Order of two Bloch levels at Γ in a hexagonal lattice with space group P31m

A particle in the infinite continuum has H = −∇² + V, with

V = −C₁ − 0.4 C₂
C₁ = [cos x + cos y + cos(x − y)] sin z
C₂ = cos(2x − y + z) + cos(x − 2y − z) + cos(x + y − z)

The coordinates are the phases bᵢ·r of the cell's reciprocal basis, so ∇² = ∂x² + ∂x∂y + ∂y² + 0.5∂z², with energies in units of ħ²b₁²/2m. Reciprocal vectors G = (h, j, l) have integer entries, and |G|² = h² + hj + j² + 0.5l².

At Bloch vector k = (0, 0, 0), sector A is odd under (x, y, z) → (−x, −x + y, z) and (y, x, z). Sector B is even under (−x, −x + y, z) and (y, x, z). Bound their lowest levels, E_A and E_B, and Δ = E_B − E_A.

Bounds are rounded outwards (lower ones down, upper ones up), and each term in a sum's upper bound is rounded up. Percentages and bounds on Δ come from the printed numbers.

Term by term V ≥ −(1×3 + 0.4×3) = −4.2, and subdividing the cell proves V ≥ v = −3.24.

Sector A has symmetrized waves of kinetic energy 1, 1.5, 1.5, …, of which six are needed.

function | kinetic energy t | mean square
f₁ = sin x − sin y − sin(x − y) | 1 | 3/2
f₂ = [sin x − sin y − sin(x − y)] sin z | 1.5 | 3/4
f₃ = [sin x − sin y − sin(x − y)] cos z | 1.5 | 3/4
f₄ = [sin 2x − sin 2y − sin(2x − 2y)] sin z | 4.5 | 3/4
f₅ = [sin 2x − sin 2y − sin(2x − 2y)] cos z | 4.5 | 3/4
f₆ = sin(3x − 2y + z) − sin(3x − y + z) + sin(2x − 3y − z) − sin(2x + y − z) − sin(x − 3y − z) + sin(x + 2y − z) | 7.5 | 3

C₁f₁ = −f₂ + (1/2) f₄
C₂f₁ = f₃ − f₅ − (1/2) f₆
Vf₁ = f₂ − 0.4 f₃ − 0.5 f₄ + 0.4 f₅ + 0.2 f₆

So f₁ has energy θ = 1, and squared couplings (after normalization) w₂ = 1²/2 = 0.5, w₃ = 0.4²/2 = 0.08, w₄ = 0.5²/2 = 0.125, w₅ = 0.4²/2 = 0.08 and w₆ = 0.2²×2 = 0.08. W = V − v is nonnegative with mean 3.24 in f₁, so Cauchy–Schwarz gives W ≥ |Wf₁⟩⟨Wf₁|/⟨f₁, Wf₁⟩ (Aronszajn). This rank-one term lifts the lowest level of −∇² + v from −2.24 to at least E, for any E between that and the next level, −1.74, at which Σ w/(t + v − E) ≤ 3.24²/(E + 2.24) − 3.24. At E = −1.78 the left side is 0.58/0.04 + 0.205/3.04 + 0.08/6.04 ≤ 14.500 + 0.068 + 0.014 = 14.582 and the right is at least 19.58, so E_A ≥ −1.78. V averages 0 in f₂, so f₁ + u f₂ has energy (1 + u + 0.75 u²)/(1 + 0.5 u²), and u = −1 gives E_A ≤ 0.50.

Sector B starts at t = 0, 0.5, 0.5, …, of which three are needed.

function | t | mean square
g₁ = 1 | 0 | 1
g₂ = [cos x + cos y + cos(x − y)] sin z | 1.5 | 3/4
g₃ = cos(2x − y + z) + cos(x − 2y − z) + cos(x + y − z) | 3.5 | 3/2

C₁g₁ = g₂
C₂g₁ = g₃
Vg₁ = −g₂ − 0.4 g₃

Here θ = 0, and w₂ = 1²×(3/4) = 0.75 and w₃ = 0.4²×(3/2) = 0.24. Now W has mean 3.24, and E = −2.75 lies between −3.24 and −2.74. The sum is 0.75/1.01 + 0.24/3.01 ≤ 0.743 + 0.080 = 0.823, against 3.24²/0.49 − 3.24 ≥ 18.183, so E_B ≥ −2.75. V averages 0 in g₂, so g₁ + u g₂ has energy (−1.5 u + 1.125 u²)/(1 + 0.75 u²), and u = 0.53 gives E_B ≤ −0.39.

So far −3.25 ≤ Δ ≤ 1.39, which leaves the order open. Now let P project on a sector's n functions of least kinetic energy, listed above or not. Ritz's upper bound ignores the rest. Schur's lower bound keeps the couplings to them, but lowers V to −3.24 among them. Aronszajn's lowers W = V + 3.24 ≥ 0 to WP(PWP)⁻¹PW, and also bounds the second level, which Temple's inequality needs.

sector | n | Ritz (upper) | Schur | Aronszajn | Temple | (upper − best lower)/splitting | time
A | 1 | 1.00 | −1.95 | −1.78 | no bound | 247% | 4 ms
A | 3 | 0.45 | −0.47 | −0.37 | no bound | 73% | 3 ms
A | 8 | 0.353 | 0.311 | 0.312 | 0.194 | 3.6% | 4 ms
A | 18 | 0.3337 | 0.3290 | 0.3290 | 0.3053 | 0.42% | 4 ms
A | 47 | 0.330670 | 0.330582 | 0.330583 | 0.329557 | 0.0077% | 10 ms
A | 104 | 0.33060098 | 0.33060021 | 0.33060021 | 0.33058430 | 6.9×10⁻⁵% | 23 ms
B | 1 | 0.00 | −2.75 | −2.75 | no bound | 245% | 4 ms
B | 3 | 0.00 | −2.52 | −2.28 | no bound | 203% | 5 ms
B | 8 | −0.56 | −1.24 | −1.06 | no bound | 44% | 5 ms
B | 21 | −0.753 | −0.825 | −0.816 | −1.248 | 5.6% | 7 ms
B | 50 | −0.7920 | −0.7936 | −0.7935 | −0.8181 | 0.13% | 17 ms
B | 113 | −0.7931856 | −0.7931950 | −0.7931948 | −0.7935011 | 0.00082% | 30 ms

Hence −1.12379578 ≤ Δ ≤ −1.12378581, and B is lower. Among all the levels at this k (uncertified), E_A is band 4 and E_B is band 1.

First-order perturbation theory gives Δ = −1. Second order gives 1 − 0.58/0.5 − 0.205/3.5 − 0.08/6.5 ≈ −0.231 for A, which is provably too low, by about 50% of |Δ|. For B it gives 0 − 0.75/1.5 − 0.24/3.5 ≈ −0.569, which is provably too high, by about 20% of |Δ|.

Against E_B ≈ −0.793, at n = 8 the Ritz value, −0.569, is 0.224 too high and the Schur bound, −1.239, is 0.446 too low. The omitted part of the state has mean kinetic energy 3.6 and mean potential −1.1 (uncertified), where the bound assumes −3.24. Giving every omitted function the least of their kinetic energies, 3, makes the Schur bound −1.367, which multiplies its error by 1.3. Using the floor −4.2 instead makes the Schur bound −1.786, which multiplies its error by 2.2.